Two strictly correlated electrons in a super-Gaussian cloud with a super-Gaussian core

In continuous three-dimensional space, two electrons have a density ρ that is the sum of a part ∝ exp(−r³), holding 1, and a part ∝ exp(−r³/8), holding 1. Pairs at distance d repel with w = 1/d. V is the least mean repulsion of any plan, a joint distribution of the two positions with density ρ.

Bounds on the repulsion are rounded outwards (lower ones down, upper ones up). Percentages come from the printed numbers, and the most that a wavefunction can save is rounded up.

The distance is at most r₁ + r₂, with equality on opposite sides of the centre. Its mean is therefore at most ∫rρ ≈ 1·0.8930 + 1·1.786 = 2.679, and as w is falling and convex, V ≥ w(∫rρ) ≥ 0.373. Placing the second electron at −r₁ gives V ≤ ∫ρ/(4r) ≤ 0.508. Convexity also makes it best to match small radii with large ones, since swapping partners brings two distances closer together whenever one pair has both larger radii. With N(r) the mean number within r, the optimal plan has N(r₁) = t and N(r₂) = 2 − t, for t uniform in (0, 1). The two radii meet at r = 1.19.

To bound its energy, cut t into K equal slices. Since w is convex, a pair's mean repulsion in a slice is at least w at its mean distance (Jensen), and at most the chord of w there, drawn across all distances that the positions' ranges allow (w at the least, if they are unbounded). For K = 5, with the chords from unrounded radii:
t | inner radius | outer radius | mean distance | repulsion ≥ | ≤
0 to 0.2 | 0 to 0.579 | 2.34 to ∞ | 0.429 + 2.72 | 0.317 | 0.427
0.2 to 0.4 | 0.579 to 0.753 | 1.94 to 2.34 | 0.6706 + 2.133 | 0.356 | 0.361
0.4 to 0.6 | 0.753 to 0.897 | 1.62 to 1.94 | 0.826 + 1.78 | 0.383 | 0.387
0.6 to 0.8 | 0.897 to 1.04 | 1.37 to 1.62 | 0.966 + 1.49 | 0.407 | 0.410
0.8 to 1 | 1.04 to 1.19 | 1.19 to 1.37 | 1.109 + 1.275 | 0.419 | 0.422

Averaging over the slices, with the last upper bound standing for V in gap/V:
K | V ≥ | V ≤ | gap/V | time
1 | 0.373 | 0.843 | 125% | <0.01 s
2 | 0.376 | 0.494 | 31% | <0.01 s
5 | 0.3764 | 0.4014 | 6.6% | <0.01 s
20 | 0.37727 | 0.38024 | 0.79% | 0.03 s
100 | 0.37731 | 0.37763 | 0.085% | 0.1 s
500 | 0.377317 | 0.377356 | 0.010% | 0.7 s

The dual certificate is the Kantorovich potential u, with u′(r) = w′(r + f), where f is the partner's radius, and u(∞) = 0. Then u(r₁) + u(r₂) − w(d) is greatest on the plan, where it equals 0.707, so V = ∫ρu − 0.707. Uncertified values:
r | N(r) | f | w(r + f) | u(r) | u(f)
0.21 | 0.010 | 3.32 | 0.283 | 0.694 | 0.297
0.36 | 0.051 | 2.874 | 0.309 | 0.681 | 0.336
0.52 | 0.149 | 2.48 | 0.333 | 0.664 | 0.377
0.67 | 0.297 | 2.13 | 0.357 | 0.646 | 0.418
0.79 | 0.449 | 1.86 | 0.377 | 0.630 | 0.455
0.9 | 0.605 | 1.62 | 0.397 | 0.613 | 0.491
1 | 0.750 | 1.43 | 0.412 | 0.597 | 0.522
1.1 | 0.889 | 1.28 | 0.420 | 0.580 | 0.547
1.2 | 1.017 | 1.173 | 0.421 | 0.562 | 0.567
1.5 | 1.310 | 0.959 | 0.407 | 0.510 | 0.604
1.9 | 1.575 | 0.772 | 0.374 | 0.449 | 0.632
2.5 | 1.858 | 0.511 | 0.332 | 0.375 | 0.665

Two independent electrons with this density would repel by half the Hartree energy, 0.6872. Keeping one inside r = 1.19 and one outside, at random angles, gives the outer one's ⟨1/r⟩ = 0.5729, which gains 37% of the possible saving. No wavefunction with this density can save more than 45.1% of the 0.6872.